Replacing an exponential by a rational function for a Yukawa well in two dimensions

(a) A particle in two dimensions has H = −∇² + V with V = 2r − 12e^(−r)/r (ħ²/2m = 1). E₀ is its lowest energy with angular momentum ℓ = 1. Enclose E₀ using only rational arithmetic for the lower bound.
(b) As in (a), with V = 2r − 60e^(−r)/r.

Bounds are rounded outwards (lower ones down, upper ones up). Gaps and percentages come from the rounded numbers as printed.

(a) Writing ψ = re^(iθ)f(r) makes f a radial function in 4 dimensions, with ∇²f = f″ + 3f′/r and weight r³.

For real W(r), integrating ‖f′ + Wf‖² by parts gives H = A†A + U, with A = d/dr + W and U = V + div W − W², where div W = W′ + 3W/r (it is enough to treat f that vanish near r = 0). As A†A ≥ 0, E₀ ≥ inf U, and a number lies under U if the difference can be written with no negative term. Cutting the series of e^r makes the well deeper, so V may be replaced by a rational function under it.

With V ≥ 2r − 12/(r + r²) and W = (7r + 8)/(2(r + 1)),
  div W − W² = −(49r³ + 70r² − 24r − 48)/(4r(r + 1)²)
  (r + 1)²(U + 7) = 2r³ − 5r²/4 − 3r/2 + 1 = (r − 3/4)²(2r + 7/4) + 1/64 ≥ 0
so E₀ ≥ −7.

With V ≥ 2r − 12/(r + r² + r³/2) and W = (103r + 121)/(30(r + 1)),
  div W − W² = −(10609r³ + 15656r² − 4979r − 10890)/(900r(r + 1)²)
  r(r + 1)²(r² + 2r + 2)(U + 23/4) = 2r⁶ + 883r⁵/450 − 1787r⁴/450 − 263r³/450 + 431r²/150 − 278r/225 + 1/5 = (r − 1/2)²[(r − 1/2)²(2r² + 2009r/450 + 16/5) + 337r³/225 + 23r²/90] + 7r²/60 + 41r/480 ≥ 0
so E₀ ≥ −23/4 = −5.75.

Upper bound. With the true V, f = e^(−ar) has ⟨H⟩ = a² + 4/a − 8a(2a/(2a + 1))³, least near a = 3.87. For a = 19/5, E₀ ≤ 361/25 + 20/19 − (152/5)(38/43)³ < −5.488.

So −5.750 ≤ E₀ ≤ −5.488, a gap of 1.8% of the kinetic energy (14.9). Numerically (uncertified) E₀ ≈ −5.4941. On the same scale the lower bounds −7.000 and −5.750 miss it by 10% and 1.7%, and the upper by 0.041%.

(b) With V ≥ 2r − 60/(r + r²) and W = 4(14r + 15)/(3(r + 1)),
  div W − W² = −4(784r³ + 1554r² + 642r − 135)/(9r(r + 1)²)
  (r + 1)²(U + 1036/3) = 2r³ + 8r²/9 + 2r ≥ 0
so E₀ ≥ −1036/3 > −345.334.

With V ≥ 2r − 60/(r + r² + r³/2) and W = 40(r + 1)/(r² + 2r + 2),
  div W − W² = −40(38r³ + 73r² + 28r − 6)/(r(r² + 2r + 2)²)
  (r² + 2r + 2)²(U + 3437/10) = 2r⁵ + 3517r⁴/10 + 6954r³/5 + 6228r²/5 − 1412r/5 + 74/5 = (r − 1/10)²(2r³ + 3521r²/10 + 1360r + 1480) + 506r³/5 + 34079r²/1000 ≥ 0
so E₀ ≥ −3437/10 = −343.7.

Upper bound. With the true V, f = e^(−ar) has ⟨H⟩ = a² + 4/a − 40a(2a/(2a + 1))³, least near a = 19.9. For a = 20, E₀ ≤ 400 + 1/5 − 800(40/41)³ < −342.679.

So −343.700 ≤ E₀ ≤ −342.679, a gap of 0.26% of the kinetic energy (397). Numerically (uncertified) E₀ ≈ −342.6846. On the same scale the lower bounds −345.334 and −343.700 miss it by 0.67% and 0.26%, and the upper by 0.0014%.